A moment bootstrap for the Hubbard model on the CdSO₄ net at n = 5/6

Spin-½ electrons move on an infinite three-dimensional lattice with sites A and B in each cell. Each cell's bonds, with the far end's cell offset in brackets, are of two types:
  α: A–B, B–A(0,0,1)
  β: A–A(1,0,0), B–B(0,1,0)
Each site has four bonds.

  H = −Σ_bonds t T_ij + Σ_sites U d_i,

with T_ij = Σ_σ (c†_iσ c_jσ + h.c.), n_i = n_i↑ + n_i↓ and d_i = n_i↑ n_i↓. Here t = 1 and U = 8. There are n = 5/6 electrons per site, or 5/3 per cell, and e is the ground-state energy per site. Which families of operators raise the lower bound on e most?

Bounds on e are rounded outwards (lower ones down, upper ones up). Gaps and percentages come from the rounded bounds.

For any operators O_a, the matrix ⟨O_a† O_b⟩ is positive semidefinite. The expectation values (moments) of a ground state averaged over the symmetries of H obey this. So the least energy of all symmetric moments that do, and that have the given density, is a lower bound, which a sum of squares certifies. Sites are named by position, so B100 is site B of cell (1,0,0). The equation of motion
  [c↑(A101), H] = −[c↑(A001) + c↑(B100) + c↑(B101) + c↑(A201)] + 8 n↓(A101) c↑(A101)
suggests which O to try.

Positive density matrices on single bonds, kept throughout, give e ≥ −2.3148. At that optimum the amplitudes g = ⟨c†_i↑ c_j↑⟩ around a site have Σg² = 4 × 0.3815² ≈ 0.582, above Pauli's limit ⟨n↑⟩(1 − ⟨n↑⟩) = 0.417 × 0.583 ≈ 0.243. Operators are taken from windows: those of radius 0 to 2, counted in bonds, around the sites A000 B000 A010 B010 hold 4, 14 and 42 sites. Taking as O every c_i and c†_i in the largest window gives −1.6588. That optimum has Σg² = 4 × 0.2226² ≈ 0.198. The site is empty, spin up, spin down or doubly occupied with probabilities 0.182, 0.4015, 0.4015 and 0.015, for which Cauchy–Schwarz allows 0.4015(√0.182 + √0.015)² ≈ 0.121, so no state has these moments. Adding b_iσ = (2n_i,−σ − 1)c_iσ gives −1.1550. With windows of radius 0, 1 and 2 this bound is −1.7995, −1.1957 and −1.1550.

Upper bounds come from trial states. Uncorrelated sites, filled at random so as to minimize just the on-site terms, have energy 0. A Hartree–Fock state in a doubled cell (local spins up to 0.42, hardly any net spin, densities that differ by up to 0.23 on equivalent sites) gives e ≤ −0.6595. Separate rods holding 3/4 of the bonds, in matrix-product states of bond dimension 120, give e ≤ −0.7172. A gap is the distance from a lower bound to −0.7172, relative to the energy 0.7172 gained over the uncorrelated sites.

Each round now tries every remaining family and keeps the best. One-site operators fill the window of radius 2, and the others that of radius 1, which has 14 bonds. Here a pair i, j is a bond; l is two bonds from i; ñ_i = n_i − 1; S is the spin. Adjoints and all spin components are included. The 4-site ρ is the density matrix of the sites A000 B000 A010 B010. A ground state also has ⟨[H, O]⟩ = 0, which is tried for number-conserving O of low degree whose equation needs no new moments. Trials above a size limit were skipped. Each entry is the rise of the rounded lower bound, in percent of the distance 0.4378 from −1.1550 to the upper bound, and 0 stands for anything under 0.05.
family | new moments at first | round 1 | round 2 | round 3
{n_i, n_i², S_i, c†_i c_j} | 436 | 0 | 0 | 0
{c_i c_i, c_i c_j} | 140 | 0 | 0 | 0
ñ_i c_j | 268 | 4.9 | 2.0 | 0.9
S_i c_j | 328 | 19.4 | kept | kept
c†_i c_j c_j | 267 | 0.7 | 0.5 | 0.3
S_i S_j | 60 | 0 | 0 | 0
{c†_i b_j, b†_i b_j} | 549 | 0 | 0 | 0
S_i b_j | 328 | 2.9 | 4.3 | kept
c†_i c_l | 258 | 0 | 0 | 0
ñ_i c_l | 644 | 0.8 | 0.1 | not tried
S_i c_l | 833 | 8.7 | not tried | not tried
4-site ρ | 483 | 1.1 | 0.3 | 0.4
⟨[H, O]⟩ = 0 | 0 | 0 | 0.1 | 0.1

In the ladder each row adds to those above it. The last columns are some uncertified means at one optimum. Sums and limits use their unrounded values.
added | moments | largest matrix | seconds for this solve alone | lower bound | gap | d_i | T_ij on α | T_ij on β | S_i·S_j on α | S_i·S_j on β | Σg² | its Cauchy–Schwarz limit
bonds only | 18 | 4 | <0.1 | −2.3148 | 223% | 0.092 | 1.526 | 1.526 | −0.362 | −0.362 | 0.582 | 0.214
c_i | 67 | 42 | <0.1 | −1.6588 | 131% | 0.015 | 0.890 | 0.890 | −0.477 | −0.477 | 0.198 | 0.121
b_i | 177 | 84 | 0.2 | −1.1550 | 61% | 0.029 | 0.692 | 0.692 | −0.361 | −0.429 | 0.120 | 0.145
S_i c_j | 505 | 112 | 0.7 | −1.0702 | 49% | 0.038 | 0.686 | 0.691 | −0.193 | −0.181 | 0.118 | 0.159
S_i b_j | 1022 | 140 | 2 | −1.0514 | 47% | 0.042 | 0.692 | 0.697 | −0.184 | −0.176 | 0.121 | 0.164
ñ_i c_j | 1495 | 168 | 4 | −1.0474 | 46% | 0.042 | 0.690 | 0.694 | −0.184 | −0.175 | 0.120 | 0.164
A spin with four neighbours has Σ_j S_i·S_j ≥ −1.5. In the row 'b_i', a site holds a spin with probability 0.776, which allows −1.164, yet the sum is −1.579. The later rows respect this to 0.01.

From the bound −1.0474 after round 3, leaving out b_i costs 0.2377; c_i costs 0.2197; S_i c_j costs 0.0776; S_i b_j costs 0.0140; ñ_i c_j costs 0.0040.

The gap 0.3302 of the best bound splits among the terms of H by the difference of their uncertified means:
term | coefficient per site | mean in the bound | in the best trial state | part of the gap
d_i | 8 | 0.04211 | 0.03368 | −0.0674
T_ij on α bonds | −1 | 0.69045 | 0.53694 | 0.1535
T_ij on β bonds | −1 | 0.69382 | 0.44976 | 0.2441

Result: −1.0474 ≤ e ≤ −0.7172, a gap of 46%. The best mean-field energy found, −0.6595, is too high by 0.0577 to 0.3879.